Casimir inequalities for the spin-(3/2, ½, ½, 3/2) Heisenberg orthogonal-dimer chain

Each cell n ∈ ℤ has spins aₙ, bₙ, cₙ and dₙ of lengths 3/2, ½, ½ and 3/2 (ħ = 1), and

H = Σₙ [2 (aₙ·bₙ + aₙ·cₙ + bₙ·dₙ + cₙ·dₙ) + 3 (bₙ·cₙ + dₙ·aₙ₊₁)].

Bound the ground-state energy per cell, e, in exact rationals by adding angular momenta.

Bounds and percentage ranges are rounded outwards (lower ends down, upper ends up). The gap and percentages come from the printed bounds.

Averaged over n, let x = ⟨aₙ·bₙ + aₙ·cₙ + bₙ·dₙ + cₙ·dₙ⟩/4, y = ⟨bₙ·cₙ⟩ and z = ⟨dₙ·aₙ₊₁⟩, so that e = 8x + 3y + 3z. A block here is two groups of spins, with one coupling inside each and one between them. The pairs in a group of total length A add up to [A(A + 1) − Σs(s + 1)]/2, and groups of lengths A ≥ B have a scalar product in [−B(A + 1), AB]. A block's lowest level, averaged over its images under the lattice's symmetries, is a linear inequality on the means, and a linear program combines these.

Single bonds give x ≥ −5/4, y ≥ −3/4 and z ≥ −15/4, so e ≥ −10 − 9/4 − 45/4 = −47/2 = −23.5.

Blocks of three spins:
- b₁·(a₁ + d₁) ≥ −½×(3 + 1), so x ≥ −1 (the last optimum had −5/4).
- With b₁ + c₁ of length 0 or 1, 2 a₁·(b₁ + c₁) + 5 b₁·c₁ is at least 0 − 15/4 = −15/4 or −5 + 5/4 = −15/4, so 4x + 5y ≥ −15/4 (was −35/4).
- d₁·(c₁ + a₂) ≥ −3/2×(2 + 1), so x + z ≥ −9/2 (was −5).
Then e = (13/5)x + (3/5)(4x + 5y) + 3(x + z) ≥ −13/5 − 9/4 − 27/2 = −367/20 = −18.35. An optimal point is x = −1, y = 1/20, z = −7/2.

Blocks of four spins:
- With b₁ + c₁ of length 0 or 1, (a₁ + d₁)·(b₁ + c₁) + 4 b₁·c₁ is at least 0 − 3 = −3 or −4 + 1 = −3, so x + y ≥ −3/4 (was −19/20).
- d₁·(b₁ + c₁ + a₂) ≥ −3/2×(5/2 + 1), so 2x + z ≥ −21/4 (was −11/2).
Then e = 3(x + y) + (x + z) + 2(2x + z) ≥ −9/4 − 9/2 − 21/2 = −69/4 = −17.25. An optimal point is x = −3/4, y = 0, z = −15/4. Such blocks of five or six gain nothing in x, y and z alone.

Bring in the uncoupled p = ⟨bₙ·aₙ₊₁ + cₙ·aₙ₊₁ + dₙ·bₙ₊₁ + dₙ·cₙ₊₁⟩/4, which must cancel in the end:
- With b₁ + c₁ + a₂ of length ½, 3/2 or 5/2, 5 d₁·(b₁ + c₁ + a₂) + 3 (b₁·c₁ + b₁·a₂ + c₁·a₂) is at least −25/4 − 27/4 = −13, −75/4 − 9/4 = −21 or −105/4 + 21/4 = −21, so 10x + 3y + 5z + 6p ≥ −21.
- With b₁ + c₁ of length 0 or 1, −2 a₂·(b₁ + c₁) + 3 b₁·c₁ is at least 0 − 9/4 = −9/4 or −3 + 3/4 = −9/4, so 3y − 4p ≥ −9/4.
Then e = 2(x + y) + (2/15)(10x + 3y + 5z + 6p) + (7/3)(2x + z) + (1/5)(3y − 4p) ≥ −3/2 − 14/5 − 49/4 − 9/20 = −17. An optimal point is x = −1, y = 1/4, z = −13/4, p = 3/4.

All two-group blocks of up to six among seven consecutive spins (ordered a₁, b₁, c₁, d₁, a₂, …), with 11 unknowns, stay at −17. The uncoupled p was picked with hindsight, by trying subsets of the means in this program's certificate.

From above, take products of blocks in which two groups at full length are coupled to their least total spin. The projection theorem gives the moments, and a bond between blocks has their product. Periods of 1 and 2 cells were searched.
- Single spins, repeated every two cells: point a₁, d₁, b₂, c₂ up and b₁, c₁, a₂, d₂ down. Then x = −3/4, y = 1/4 and z = −9/4, so e ≤ −12.
- Pairs, repeated every cell: couple b₁ with c₁ to a singlet, so that ⟨b₁·c₁⟩ = −3/4; couple d₁ with a₂ to a singlet, so that ⟨d₁·a₂⟩ = −15/4. Then x = 0, y = −3/4 and z = −15/4, so e ≤ −27/2 = −13.5.
- Up to five spins, repeated every cell: couple c₁ + a₂ (spin 2) with d₁ + b₂ (spin 2) to a singlet, so that, for example, ⟨c₁·b₂⟩ = −3/8, ⟨d₁·a₂⟩ = −27/8 and ⟨c₁·d₁⟩ = −9/8. Then x = (−2×9/8 + 2×0)/4 = −9/16, y = 0 and z = −27/8, so e ≤ −117/8 = −14.625.

Numerically, weighted clusters of 9 spins certify e ≥ −16.316 (0.3 s for the best cluster tried), and a matrix-product state of bond dimension 32 certifies e ≤ −16.034 (1 s). The gap between the rational bounds −17 and −117/8 is 2.38, about 15% of |e| ≈ 16.034. By the numerical bounds, the rational lower bound's own error is 28 to 41% of that gap.

The matrix-product state has x = −0.8984, y = 0.2500, z = −3.1991 and p = 0.6252 (uncertified). Its excess over −17, which includes its own error, is the sum of each inequality's slack times its multiplier:

inequality | slack | multiplier | product
x + y ≥ −3/4 | 0.1016 | 2 | 0.2032
10x + 3y + 5z + 6p ≥ −21 | 0.5217 | 2/15 | 0.0696
2x + z ≥ −21/4 | 0.2541 | 7/3 | 0.5929
3y − 4p ≥ −9/4 | 0.4992 | 1/5 | 0.0998

These products, from the rounded means, add up to 0.9655.

With coupling J on the y and z bonds, e = 8x + Jy + Jz. Leaving out the uncoupled pairs, the inequalities above give:

J | optimal x, y, z | e ≥
0 to 8/3 | −1, 1/4, −13/4 | −8 − 3J
8/3 to 8 | −3/4, 0, −15/4 | −6 − (15/4)J